What an optimal T2′ certificate looks like

Example 1: the anion C₂NO⁻ (SMILES [C-]#CN=O), in 6-31G

The anion C₂NO⁻ (SMILES [C-]#CN=O, with its heavy atoms numbered from the left). Its nuclei are fixed at these points, in Å:
C1 −0.168 −1.959 0
C2 0.013 −0.708 0
N 0.458 0.508 0
O −0.285 1.556 0
We keep 20 electrons in 32 localized RHF/6-31G orbitals, and freeze 8 core electrons. Filled in Hartree–Fock: 1 = sp(C1), 2 = σ(C1–C2), 3 = π(C1–C2), 4 = πz(C1–C2–N), 5 = σ(C2–N), 6 = sp(N), 7 = σ(N–O), 8 = πz(N–O), 9 = s(O), 10 = p(O). Empty: 11 = πz*(C1–C2), 12 = π*(C1–C2), 13 = σ*(C1–C2), 14 = σ*(C2–N), 15 = πz*(C2–N–O), 16 = σ*(N–O). Outer (empty, and beyond the valence shells): 17–20 = s, px, py, pz on C1; 21–24 = s, px, py, pz on C2; 25–28 = s, px, py, pz on N; 29–32 = s, px, py, pz on O.

H is the Hamiltonian in these orbitals, defined by its integrals rounded to doubles, and E₀ is its lowest singlet energy, in this finite basis and not the continuum. Energies are in millihartree, measured from the Hartree–Fock energy, rounded to −204.75396 hartree. Hartree–Fock means the solution that our iterations reach, which need not be the lowest. Bounds are proved, rounding errors included, and other numbers are only computed. The bounds are rounded outwards, and the windows between them come from the printed numbers. A solve can stop short of its optimum, usually by under 0.1 millihartree, so two solves of the same program can differ slightly.

A lower bound L comes from a semidefinite program that writes H − L as a sum of squares, plus terms that vanish at this electron number and spin. The P, Q and G conditions supply the squares O†O in which O is a sum of terms a_p a_q (P), of terms a†_p a†_q (Q), or of terms a†_p a_q and a constant (G). The T2′ condition supplies (C + u)†(C + u) + (C + v)(C + v)†, whose three-body parts cancel. Here C is a sum of cubic terms a†_p a_q a_r, and u and v are sums of single annihilators. We use the doublet part of T2′, in which C has spin ½ and is a sum of terms E_pq a_r, where E_pq = a†_p↑ a_q↑ + a†_p↓ a_q↓. The dual program minimizes the energy over one- and two-electron density matrices that give the vanishing terms a zero mean and no allowed square a negative one. No real state need have these relaxed density matrices. A square's mean is a quadratic form in its coefficients, so each condition says that this form's matrix has no negative eigenvalue. To write it, we normal-order the terms with respect to Hartree–Fock, and count distinct products of spin-orbital operators as orthonormal.

An upper bound comes from a trial state, for which we try two or more choices of orbitals and starting point, suggested by a rough solve with T2′, and keep the most promising. Apart from the bound, we compute the state's second-order perturbation correction, from a random sample of its terms if there are too many to sum. After the rough solve, each solve starts near the trial state's density matrices or from an earlier solution, so a relaxed value that hardly affects the lower bound can stay too close to the trial state's.

A selected-CI trial state of about 2 million determinants in localized orbitals gives E₀ ≤ −431.3, and second-order perturbation theory would lower its energy by 9.5. P, Q and G give E₀ ≥ −596.0, so the window between the bounds is 164.7 wide. Adding T2′ gives E₀ ≥ −449.2, a window of 17.9.

Where the energy is. The pair energy of two occupied orbitals is the mean of the terms of H that move an electron from each into the empty orbitals.
pair (a selection) | in the trial state | relaxed, with P, Q and G | relaxed, with T2′ too
1,1: sp(C1), sp(C1) | −17.3 | −24.8 | −18.2
2,3: σ(C1–C2), π(C1–C2) | −17.1 | −22.9 | −17.8
3,3: π(C1–C2), π(C1–C2) | −19.9 | −23.9 | −20.5
3,4: π(C1–C2), πz(C1–C2–N) | −22.5 | −27.7 | −23.5
7,7: σ(N–O), σ(N–O) | −17.6 | −23.6 | −18.2
7,8: σ(N–O), πz(N–O) | −30.1 | −32.1 | −30.6
8,8: πz(N–O), πz(N–O) | −25.8 | −26.5 | −25.8

Where the slack is. The certificate isn't unique, since a conserved quantity such as N̂ times an annihilator can be moved between C and u and v. We move all of those out of C, which makes its coefficients traceless. A block's weight is the sum of its squared coefficients, its rank counts its orthogonal squares that weigh over 1 millihartree, and its slack is the mean of its squares in the trial state. The slacks add up to the window, apart from rounding. A spin multiplet of squares counts once in the rank, and in full in the weight. With T2′, the ranks can depend on how many squares our solver starts with, and need not be what the optimum requires. With P, Q and G alone:
block | rank | weight | slack
singlet P | 239 | 14000 | 14.29
triplet P | 170 | 31000 | 14.27
singlet Q | 38 | 3100 | 15.18
triplet Q | 12 | 1100 | 4.31
singlet G | 229 | 38000 | 89.35
triplet G | 133 | 14000 | 27.22
With T2′:
block | rank | weight | slack
singlet P | 78 | 4000 | 0.15
triplet P | 39 | 1700 | 0.01
singlet Q | 10 | 910 | 0.41
triplet Q | 1 | 5.4 | 0.00
singlet G | 31 | 4300 | 2.76
triplet G | 6 | 59 | 0.00
T2′ | 37 | 48000 | 14.52

Dressed annihilators. The Hartree–Fock state is annihilated by a_s if s is empty and by a†_s if s is filled. So call a_s the leading term of s, in u if s is empty and in v if it is filled. Let Z be the Gram matrix of the T2′ squares' coefficients, shared equally between the two spins, and let W be its block on the leading terms. Column s of Z W⁻¹ defines a square τ_s with the coefficient 1 on the leading term of s and 0 on the other leading terms. Here W is nearly singular, so in forming the τ_s we don't count the leading terms of 10 and 15. With no repulsion, W could be f − μ on the empty orbitals and μ − f on the filled ones, for the Fock matrix f and a Fermi level μ. The table compares them, for the valence orbitals and one outer orbital of each type. It then gives, in thousandths, the trial state's mean of the leading term's square alone (n_s or 1 − n_s, for one spin), its mean of τ_s, and the mean of τ_s at the relaxed density matrices of P, Q and G, where a negative value is a violation. We start the solver with each W_ss near |f_ss − μ|. We stop it once the bound has settled, so a W_ss that hardly affects the bound can still be well off its optimal value.
orbital (a selection) | f_ss | W_ss | leading term alone | τ_s | τ_s, relaxed
1 sp(C1) | −253 | 74 | 20.9 | 3.55 | −0.5
2 σ(C1–C2) | −737 | 522 | 11.4 | 0.79 | −10.7
3 π(C1–C2) | −184 | 87 | 37.7 | 2.81 | −7.0
4 πz(C1–C2–N) | −246 | 160 | 42.2 | 3.95 | −35.9
5 σ(C2–N) | −871 | 660 | 12.6 | 0.64 | −12.5
6 sp(N) | −400 | 212 | 17.6 | 1.75 | −16.1
7 σ(N–O) | −899 | 696 | 19.0 | 0.77 | −9.2
8 πz(N–O) | −299 | 188 | 54.3 | 3.31 | −27.4
9 s(O) | −777 | 552 | 8.5 | 0.57 | −7.1
10 p(O) | −299 | 97 | 10.4 | – | –
11 πz*(C1–C2) | 461 | 171 | 43.8 | 2.49 | −42.7
12 π*(C1–C2) | 533 | 251 | 38.7 | 1.86 | −29.8
13 σ*(C1–C2) | 1268 | 903 | 9.4 | 0.44 | −7.3
14 σ*(C2–N) | 1005 | 642 | 14.1 | 0.78 | −12.1
15 πz*(C2–N–O) | 418 | 117 | 53.6 | – | –
16 σ*(N–O) | 814 | 432 | 22.5 | 1.06 | −13.3
17 outer s(C1) | 1230 | 841 | 3.9 | 0.20 | −0.4
18 outer px(C1) | 1015 | 692 | 2.5 | 0.22 | −0.9
25 outer s(N) | 1793 | 1419 | 2.8 | 0.18 | −0.8
26 outer px(N) | 1200 | 863 | 4.8 | 0.25 | −1.1
29 outer s(O) | 1898 | 1485 | 4.0 | 0.16 | −1.0
30 outer px(O) | 1470 | 1078 | 6.3 | 0.23 | −1.5

Off the diagonal:
orbitals (a selection) | f_st | W_st
7,9 (occupied) | −329 | 277
5,7 (occupied) | −167 | 145
5,6 (occupied) | −150 | 135
6,7 (occupied) | −140 | 122
23,25 (empty) | −285 | −277
13,14 (empty) | 267 | 237
13,19 (empty) | −257 | −213
17,21 (empty) | −243 | −220

Double excitations. If the state has the amplitude t on the excitation i↑ j↓ → a↑ b↓, then to first order τ_a needs the term −t E_bj a_i and τ_i the term t E_jb a_a, in order to vanish on it. First-order perturbation theory with the diagonal of f gives t = −(ai|bj)/Δ, where Δ = f_aa + f_bb − f_ii − f_jj. The trial state's counterpart is ⟨a†_a↑ a†_b↓ a_j↓ a_i↑⟩.
i,j → a,b (a selection) | (ai|bj) | Δ | first-order t | trial state | coefficient in τ_a | in τ_i
1,1 → 11,11: sp(C1), sp(C1) → πz*(C1–C2), πz*(C1–C2) | 74 | 1428 | −0.052 | −0.080 | 0.073 | −0.144
1,1 → 12,12: sp(C1), sp(C1) → π*(C1–C2), π*(C1–C2) | 54 | 1572 | −0.034 | −0.046 | 0.053 | −0.080
2,2 → 13,13: σ(C1–C2), σ(C1–C2) → σ*(C1–C2), σ*(C1–C2) | 137 | 4010 | −0.034 | −0.040 | 0.038 | −0.034
3,2 → 12,13: π(C1–C2), σ(C1–C2) → π*(C1–C2), σ*(C1–C2) | 104 | 2722 | −0.038 | −0.039 | 0.043 | −0.043
3,3 → 12,12: π(C1–C2), π(C1–C2) → π*(C1–C2), π*(C1–C2) | 136 | 1434 | −0.095 | −0.120 | 0.127 | −0.131
4,3 → 11,12: πz(C1–C2–N), π(C1–C2) → πz*(C1–C2), π*(C1–C2) | 84 | 1424 | −0.059 | −0.063 | 0.081 | −0.070
4,4 → 11,11: πz(C1–C2–N), πz(C1–C2–N) → πz*(C1–C2), πz*(C1–C2) | 83 | 1414 | −0.059 | −0.073 | 0.076 | −0.071
4,4 → 15,15: πz(C1–C2–N), πz(C1–C2–N) → πz*(C2–N–O), πz*(C2–N–O) | 91 | 1328 | −0.069 | −0.068 | – | −0.087
4,8 → 11,11: πz(C1–C2–N), πz(N–O) → πz*(C1–C2), πz*(C1–C2) | −23 | 1467 | 0.016 | 0.035 | −0.018 | 0.027
5,4 → 14,15: σ(C2–N), πz(C1–C2–N) → σ*(C2–N), πz*(C2–N–O) | 93 | 2540 | −0.037 | −0.038 | 0.041 | −0.039
5,5 → 14,14: σ(C2–N), σ(C2–N) → σ*(C2–N), σ*(C2–N) | 168 | 3752 | −0.045 | −0.054 | 0.051 | −0.052
6,6 → 15,15: sp(N), sp(N) → πz*(C2–N–O), πz*(C2–N–O) | 50 | 1636 | −0.031 | −0.042 | – | −0.055
7,7 → 16,16: σ(N–O), σ(N–O) → σ*(N–O), σ*(N–O) | 207 | 3426 | −0.060 | −0.070 | 0.068 | −0.074
8,7 → 15,16: πz(N–O), σ(N–O) → πz*(C2–N–O), σ*(N–O) | −124 | 2430 | 0.051 | 0.054 | – | 0.064
8,8 → 11,15: πz(N–O), πz(N–O) → πz*(C1–C2), πz*(C2–N–O) | 35 | 1477 | −0.024 | −0.053 | −0.038 | −0.061
8,8 → 15,15: πz(N–O), πz(N–O) → πz*(C2–N–O), πz*(C2–N–O) | 123 | 1434 | −0.086 | −0.117 | – | −0.128
10,10 → 30,30: p(O), p(O) → outer px(O), outer px(O) | 109 | 3538 | −0.031 | −0.035 | 0.036 | –

Other terms. These are the largest coefficients of E_pq a_r in some of the τ_s. Before each we give the integral (sr|pq), to which its product with a†_s contributes.

τ_1, led by sp(C1):
p,q,r | (sr|pq) | coefficient
19,19,1: outer py(C1), outer py(C1), sp(C1) | 462 | −0.62
1,1,1: sp(C1), sp(C1), sp(C1) | 633 | −0.56
17,17,1: outer s(C1), outer s(C1), sp(C1) | 486 | −0.55
17,19,1: outer s(C1), outer py(C1), sp(C1) | −80 | 0.39
18,18,1: outer px(C1), outer px(C1), sp(C1) | 449 | −0.39
20,20,1: outer pz(C1), outer pz(C1), sp(C1) | 444 | −0.38
2,1,1: σ(C1–C2), sp(C1), sp(C1) | 14 | −0.27
17,1,19: outer s(C1), sp(C1), outer py(C1) | −46 | 0.23

τ_12, led by π*(C1–C2):
p,q,r | (sr|pq) | coefficient
1,1,3: sp(C1), sp(C1), π(C1–C2) | 128 | 0.20
17,17,3: outer s(C1), outer s(C1), π(C1–C2) | 91 | 0.15
1,3,1: sp(C1), π(C1–C2), sp(C1) | 40 | 0.13
6,6,6: sp(N), sp(N), sp(N) | 95 | 0.13
17,18,1: outer s(C1), outer px(C1), sp(C1) | 51 | 0.13
12,3,3: π*(C1–C2), π(C1–C2), π(C1–C2) | 136 | 0.13
2,3,1: σ(C1–C2), π(C1–C2), sp(C1) | 34 | 0.12
19,19,3: outer py(C1), outer py(C1), π(C1–C2) | 80 | 0.11

τ_16, led by σ*(N–O):
p,q,r | (sr|pq) | coefficient
9,9,9: s(O), s(O), s(O) | 62 | 0.14
7,7,16: σ(N–O), σ(N–O), σ*(N–O) | 763 | 0.10
9,9,7: s(O), s(O), σ(N–O) | −172 | −0.09
10,10,7: p(O), p(O), σ(N–O) | −169 | −0.08
16,7,7: σ*(N–O), σ(N–O), σ(N–O) | 207 | 0.07
16,16,16: σ*(N–O), σ*(N–O), σ*(N–O) | 754 | 0.06
10,10,16: p(O), p(O), σ*(N–O) | 614 | 0.06
6,6,7: sp(N), sp(N), σ(N–O) | 137 | 0.06

How the squares rebuild H. The term a†_s↑ a†_p↓ a_q↓ a_r↑ has the coefficient (sr|pq) in H. The T2′ squares supply it through products of a cubic term with a single operator from u or v, which can carry any of the four indices, and through products of two cubic terms. Up to rounding, the parts in each row add up to the integral.
integral (a selection) | value | single s | single r | single p | single q | two cubic terms | P | Q and G
(5,14|5,14) | 168 | 33 | 35 | 33 | 35 | 0 | 2 | 32
(5,14|15,28) | −72 | −17 | −16 | 0 | −20 | −3 | 0 | −17
(7,16|7,16) | 207 | 46 | 32 | 46 | 32 | 4 | 1 | 46
(8,9|8,9) | 96 | 3 | 37 | 3 | 37 | −1 | 0 | 16
(8,9|29,32) | 80 | 26 | 14 | 34 | −3 | 8 | 0 | 0
(9,10|9,10) | 135 | 21 | 6 | 21 | 6 | 3 | 0 | 77
(9,10|29,30) | 79 | 32 | 7 | 5 | 22 | 12 | 0 | 0
(11,20|11,20) | 86 | 0 | 28 | 0 | 28 | 0 | 22 | 7
(29,32|29,32) | 86 | −2 | 16 | −2 | 16 | 13 | 45 | 1

Example 2: nitrosomethane with its C–N–O angle at 135°, in 6-31G

The definitions and methods carry over from above, with every symbol now referring to this example.

Nitrosomethane (CH₃NO, SMILES CN=O), with its C–N–O angle set to 135°. Its nuclei are fixed at these points, in Å:
C −0.171 1.161 0
N −0.306 −0.272 0
O 0.466 −1.203 0
H4 −0.71 1.525 −0.876
H5 −0.71 1.525 0.876
H6 0.865 1.511 0
We keep 18 electrons in 30 delocalized RHF/6-31G orbitals, and freeze 6 core electrons. They are named by their main parts. Filled in Hartree–Fock: 1 = σ(N–O) + s(O), 2 = σ(C–N) + σ(C–H4) + σ(C–H5) + σ(C–H6) − s(O), 3 = σ(C–N) − σ(C–H4) − σ(C–H5) − σ(C–H6) + sp(N) + σ(N–O) − s(O), 4 = σ(C–N) − σ(C–H4) − σ(C–H5) − sp(N) + s(O) + p(O), 5 = σ(C–N) − σ(C–H6) + sp(N) − σ(N–O) + s(O), 6 = σ(C–H4) − σ(C–H5) − πz(N–O), 7 = σ(C–H4) + σ(C–H5) − σ(C–H6) − sp(N) + σ(N–O) + p(O), 8 = σ(C–H4) − σ(C–H5) + πz(N–O), 9 = σ(C–N) − sp(N) − p(O). Empty: 10 = πz*(N–O), 11 = σ*(C–N) − σ*(N–O), 12 = σ*(C–H4) + σ*(C–H5) + σ*(C–H6), 13 = σ*(C–H6), 14 = σ*(C–H4) − σ*(C–H5), 15 = σ*(C–N) + σ*(N–O). Outer (empty, and beyond the valence shells): 16–19 = s, px, py, pz on C; 20–23 = s, px, py, pz on N; 24–27 = s, px, py, pz on O; 28 = s on H4; 29 = s on H5; 30 = s on H6.

Energies are in millihartree, measured from the Hartree–Fock energy, rounded to −168.71856 hartree.

A selected-CI trial state of about 500,000 determinants in localized orbitals gives E₀ ≤ −351.4, and second-order perturbation theory would lower its energy by 6.6. P, Q and G give E₀ ≥ −470.9, so the window between the bounds is 119.5 wide. Adding T2′ gives E₀ ≥ −362.9, a window of 11.5.

Where the energy is.
pair (a selection) | in the trial state | relaxed, with P, Q and G | relaxed, with T2′ too
1,8 | −10.9 | −12.5 | −11.1
3,5 | −7.9 | −11.9 | −8.4
3,6 | −7.6 | −11.1 | −8.1
5,7 | −9.9 | −13.0 | −10.4
5,8 | −14.3 | −16.0 | −15.0
6,6 | −9.5 | −12.0 | −9.7
6,8 | −19.7 | −20.2 | −19.8
7,8 | −10.6 | −13.8 | −11.4
8,8 | −21.1 | −23.1 | −21.5
8,9 | −10.5 | −12.7 | −11.2
9,9 | −8.7 | −11.7 | −9.8

Where the slack is. With P, Q and G alone:
block | rank | weight | slack
singlet P | 221 | 16000 | 10.19
triplet P | 159 | 29000 | 9.40
singlet Q | 29 | 3000 | 10.27
triplet Q | 8 | 1300 | 4.45
singlet G | 193 | 36000 | 64.31
triplet G | 117 | 15000 | 20.77
With T2′:
block | rank | weight | slack
singlet P | 95 | 7300 | 0.14
triplet P | 59 | 4100 | 0.01
singlet Q | 4 | 500 | 0.12
triplet Q | 0 | under 1 | 0.00
singlet G | 24 | 3200 | 1.69
triplet G | 9 | 250 | 0.01
T2′ | 33 | 46000 | 9.41

Dressed annihilators. Here W is nearly singular, so in forming the τ_s we don't count the leading terms of 9 and 10.
orbital (a selection) | f_ss | W_ss | leading term alone | τ_s | τ_s, relaxed
1 | −1527 | 1075 | 7.7 | 0.22 | −5.8
2 | −1115 | 721 | 9.9 | 0.39 | −9.0
3 | −853 | 493 | 12.2 | 0.56 | −10.7
4 | −696 | 324 | 11.6 | 0.55 | −9.7
5 | −680 | 331 | 15.7 | 0.67 | −9.9
6 | −650 | 343 | 23.9 | 0.77 | −13.1
7 | −577 | 244 | 14.9 | 0.77 | −9.7
8 | −535 | 246 | 42.3 | 1.17 | −17.1
9 | −375 | 17 | 21.5 | – | –
10 | 140 | 24 | 53.9 | – | –
11 | 475 | 332 | 18.4 | 0.81 | −10.2
12 | 556 | 447 | 10.1 | 0.32 | −2.6
13 | 590 | 472 | 12.7 | 0.53 | −6.6
14 | 598 | 469 | 11.3 | 0.39 | −4.0
15 | 813 | 620 | 14.0 | 0.45 | −7.8
16 | 1307 | 1181 | 0.7 | 0.07 | −0.1
17 | 795 | 711 | 1.9 | 0.16 | −0.6
20 | 1335 | 1177 | 2.9 | 0.16 | −0.9
21 | 988 | 852 | 5.0 | 0.21 | −1.3
24 | 1735 | 1535 | 3.6 | 0.12 | −0.8
25 | 1240 | 1064 | 5.7 | 0.19 | −1.1
28 | 854 | 753 | 1.1 | 0.10 | 0.1

Off the diagonal:
orbitals (a selection) | f_st | W_st
13,30 (empty) | 326 | 271
12,29 (empty) | 267 | 226
14,28 (empty) | 264 | 217
20,22 (empty) | 234 | 224

Double excitations.
i,j → a,b (a selection) | (ai|bj) | Δ | first-order t | trial state | coefficient in τ_a | in τ_i
1,1 → 15,15 | 83 | 4680 | −0.018 | −0.020 | 0.017 | −0.020
2,2 → 11,11 | 67 | 3180 | −0.021 | −0.024 | 0.023 | −0.026
3,3 → 10,10 | 44 | 1986 | −0.022 | −0.024 | – | −0.036
3,3 → 12,12 | 45 | 2818 | −0.016 | −0.020 | 0.018 | −0.016
5,5 → 11,11 | 43 | 2310 | −0.019 | −0.020 | 0.023 | −0.025
5,5 → 13,13 | 48 | 2540 | −0.019 | −0.022 | 0.021 | −0.021
5,5 → 15,15 | 67 | 2986 | −0.022 | −0.024 | 0.027 | −0.026
6,6 → 10,10 | 71 | 1580 | −0.045 | −0.053 | – | −0.057
6,6 → 14,14 | 77 | 2496 | −0.031 | −0.040 | 0.040 | −0.028
6,8 → 14,14 | 51 | 2381 | −0.021 | −0.028 | 0.030 | −0.019
7,5 → 13,13 | 45 | 2437 | −0.018 | −0.024 | 0.023 | −0.020
7,7 → 13,13 | 61 | 2334 | −0.026 | −0.034 | 0.033 | −0.029
8,1 → 10,15 | 66 | 3015 | −0.022 | −0.021 | – | −0.024
8,5 → 10,15 | −55 | 2168 | 0.025 | 0.022 | – | 0.025
8,6 → 10,10 | −77 | 1465 | 0.053 | 0.070 | – | 0.073
8,8 → 10,10 | 129 | 1350 | −0.096 | −0.127 | – | −0.138
8,8 → 14,14 | 44 | 2266 | −0.019 | −0.024 | 0.026 | −0.016
9,9 → 10,10 | 23 | 1030 | −0.022 | −0.063 | – | –
9,9 → 11,11 | 35 | 1700 | −0.021 | −0.026 | 0.034 | –

Other terms.

τ_3:
p,q,r | (sr|pq) | coefficient
26,26,5 | −132 | 0.06
25,25,5 | −128 | 0.06
24,24,5 | −126 | 0.06
20,23,10 | 40 | −0.05
30,30,5 | 81 | −0.05
30,30,9 | 43 | −0.05
27,27,5 | −124 | 0.05
25,25,4 | −92 | 0.04

τ_5:
p,q,r | (sr|pq) | coefficient
30,30,7 | 100 | −0.08
30,30,13 | 57 | −0.08
26,26,11 | −69 | 0.07
30,13,30 | 36 | −0.07
26,26,3 | −132 | 0.07
25,25,11 | −63 | 0.07
24,24,11 | −59 | 0.06
24,24,3 | −126 | 0.06

τ_7:
p,q,r | (sr|pq) | coefficient
30,30,7 | 303 | −0.10
30,30,13 | 61 | −0.10
26,26,9 | −101 | 0.10
30,30,5 | 100 | −0.10
30,13,30 | 40 | −0.09
25,25,9 | −98 | 0.08
24,24,9 | −94 | 0.08
4,9,9 | 72 | −0.08

How the squares rebuild H.
integral (a selection) | value | single s | single r | single p | single q | two cubic terms | P | Q and G
(1,15|1,15) | 83 | 22 | 11 | 22 | 11 | −1 | 0 | 15
(3,5|8,10) | 78 | 12 | 2 | 26 | 1 | 26 | 0 | 11
(4,9|4,9) | 120 | 30 | 2 | 30 | 2 | 28 | 0 | 28
(4,9|8,10) | 98 | 16 | 2 | 31 | 2 | 31 | 0 | 17
(6,8|6,8) | 136 | 22 | 11 | 22 | 11 | 53 | 1 | 18
(6,8|11,15) | 77 | 10 | 5 | 5 | 15 | 34 | 0 | 8
(6,8|13,15) | −69 | −11 | −5 | −4 | −7 | −36 | 0 | −6
(8,10|8,10) | 129 | 36 | 3 | 36 | 3 | 29 | 1 | 22
(8,10|27,10) | −70 | −11 | 0 | −27 | −1 | −13 | 1 | −18
(11,15|11,15) | 93 | 4 | 19 | 4 | 19 | 29 | 9 | 8
(12,14|12,14) | 100 | 1 | 5 | 1 | 5 | 25 | 61 | 1